Density-matrix bounds for HNNH and a second HNNH at infinite separation

A is trans-diazene (HNNH). The model geometry is planar C2h, with these bond lengths in Å: N1–N2 1.23; N1–H1, N2–H2 1.04. Angle: H1–N1–N2 107°. Dihedral: H1–N1–N2–H2 180°. H_A is its Coulomb Hamiltonian in the natural orbitals of a ¹Ag CASSCF(6,6)/STO-3G solution (C2h labels), with 5 inner orbitals (3 ag, 2 bu) kept full. It is counted from the determinant with occupations |222000⟩, at −108.5534 hartree.
1 (bu): mixed; N 2p 60%, H 1s 32%
2 (ag): σ(N–H); N 2p 52%, H 1s 48%
3 (au): π(N1–N2); N 2p 100%
4 (bg): π*(N1–N2); N 2p 100%
5 (bu): σ*(N–H); H 1s 66%, N 2p 23%
6 (ag): σ*(N–H); H 1s 49%, N 2p 41%

B is a copy of A, with orbitals 7 to 12.

E is the lowest energy, in millihartree (mEh), of H = H_A + H_B with 12 electrons, in any spin and shared in any way between these fixed orbitals. This finite model is defined by its integrals in double precision, and its lower bounds say nothing about the continuum. Does a lower bound for the whole equal the sum of those for the parts?

Energy bounds are rounded outwards (lower ones down, upper ones up). The gaps and percentages that follow come from the printed numbers.

⟨H⟩ is linear in the one- and two-electron density matrices (the moments), so its minimum under conditions that every state obeys is a lower bound, here certified in interval arithmetic. The minimizing moments are called the optimum. With annihilators a, occupations n = a†a and their total N, ⟨Y†Y⟩ ≥ 0 for any linear combination Y of monomials aa (D), a†a† (Q) or a†a (G). For aaa (T1) or a†aa (T2), the three-electron terms cancel in ⟨Y†Y + YY†⟩ ≥ 0. T2′ is ⟨Y†Y + CC†⟩ ≥ 0, where C is of type a†aa and Y adds single annihilators to it.

With 6 electrons, A's lowest singlet has the leading weights |222000⟩ 0.914, |220200⟩ 0.059, |112011⟩ 0.0095, |202020⟩ 0.0045. H conserves N_A, the number of electrons on A, so each part can be bounded alone at each charge, by DQG from below and full CI from above.
N_A | charges | spins of the trial states | E_A in | E_B in | sum in
4 | HNNH²⁺ + HNNH²⁻ | 1, 0 | [1304.3, 1319.5] | [932.2, 932.9] | [2236.5, 2252.4]
5 | HNNH⁺ + HNNH⁻ | 1/2, 1/2 | [374.4, 388.2] | [168.6, 178.4] | [543.0, 566.6]
6 | HNNH + HNNH | 0, 0 | [−104.836, −97.146] | [−104.836, −97.146] | [−209.672, −194.292]
7 | HNNH⁻ + HNNH⁺ | 1/2, 1/2 | [168.6, 178.4] | [374.4, 388.2] | [543.0, 566.6]
8 | HNNH²⁻ + HNNH²⁺ | 0, 1 | [932.2, 932.9] | [1304.3, 1319.5] | [2236.5, 2252.4]
By the same method, the other splits lie above 5045. So −209.672 ≤ E ≤ −194.292, and this model's lowest split is HNNH + HNNH. T1 and T2′ on each part raise the lower bound to −194.562. The trial energy of HNNH⁺ + HNNH⁻ is 760.892 mEh higher. This transfer energy is not the real species', since the orbitals were optimized for HNNH + HNNH, and favour those charges. The correlation energy, −E, is thus 194.292 mEh.

Now bound all 12 orbitals together, with spin-averaged moments and only ⟨X(N − 12)⟩ = 0 for X = 1 or a†a. The integer cuts are ⟨(N_A − j)(N_A − j − 1)⟩ ≥ 0 for whole j, which hold since no integer lies between j and j + 1. Gaps are to the numerically exact trial energy, −194.292. The last four columns are rounded, uncertified moments of each optimum.
conditions | E ≥ | gap over correlation energy | seconds | ⟨N_A⟩ | its variance | ⟨H_A⟩ | ⟨H_B⟩
DQ | −9002 | 4533% | 0.2 | 6.000 | −30.000 | −4501.0 | −4501.0
DQ, and variance ≥ 0 | −2379 | 1124% | 0.3 | 6.000 | 0.000 | −1189.5 | −1189.5
DQG | −209.77 | 8.0% | 0.5 | 6.000 | 0.000 | −104.9 | −104.9
DQG+T1 | −197.08 | 1.4% | 1.4 | 6.000 | 0.000 | −98.5 | −98.5
DQG, plus T1 and T2′ on each part | −194.681 | 0.20% | 2.1 | 6.000 | 0.000 | −97.3 | −97.3
DQG+T1+T2′ | −194.562 | 0.14% | 7.5 | 6.000 | 0.000 | −97.3 | −97.3
DQG and integer cuts | −209.77 | 8.0% | 0.8 | 6.000 | 0.000 | −104.9 | −104.9
DQG+T1+T2′ and integer cuts | −194.562 | 0.14% | 6.4 | 6.000 | 0.000 | −97.3 | −97.3

DQ allows a negative variance, which G forbids with Y = N_A − 6.000. Variance ≥ 0 alone brings 75% of G's gain. DQG on the whole is 0.098 mEh (0.050% of the correlation energy) below DQG on the parts. Its occupations are 1.97, 1.97, 1.87, 0.13, 0.03, 0.03, 1.97, 1.97, 1.87, 0.13, 0.03, 0.03, against 1.98, 1.97, 1.87, 0.13, 0.03, 0.02, 1.98, 1.97, 1.87, 0.13, 0.03, 0.02 in Ψ, the product of the two trial states, each averaged over its spin.

The DQ optimum violates G across the two parts, for example on orbitals 3 [A: π(N1–N2)], 4 [A: π*(N1–N2)] and 10 [B: π*(N1–N2)]. Take Y₁ = n₃↑, Y₂ = n₄↑ and Y₃ = n₁₀↓.
rounded mean of | Ψ | DQ
Y₁†Y₁ = n₃↑ | 0.937 | 0.500
Y₂†Y₂ = n₄↑ | 0.063 | 0.500
Y₃†Y₃ = n₁₀↓ | 0.063 | 0.500
Y₁†Y₂ = n₃↑n₄↑ | 0.001 | 0.000
Y₁†Y₃ = n₃↑n₁₀↓ | 0.059 | 0.556
Y₂†Y₃ = n₄↑n₁₀↓ | 0.004 | 0.555
For Y = Y₁ + Y₂ − Y₃, the last column gives ⟨Y†Y⟩ = 0.500 + 0.500 + 0.500 + 2×0.000 − 2×0.556 − 2×0.555 = −0.722, against 0.939 in Ψ. Adding this 3×3 block gains next to nothing.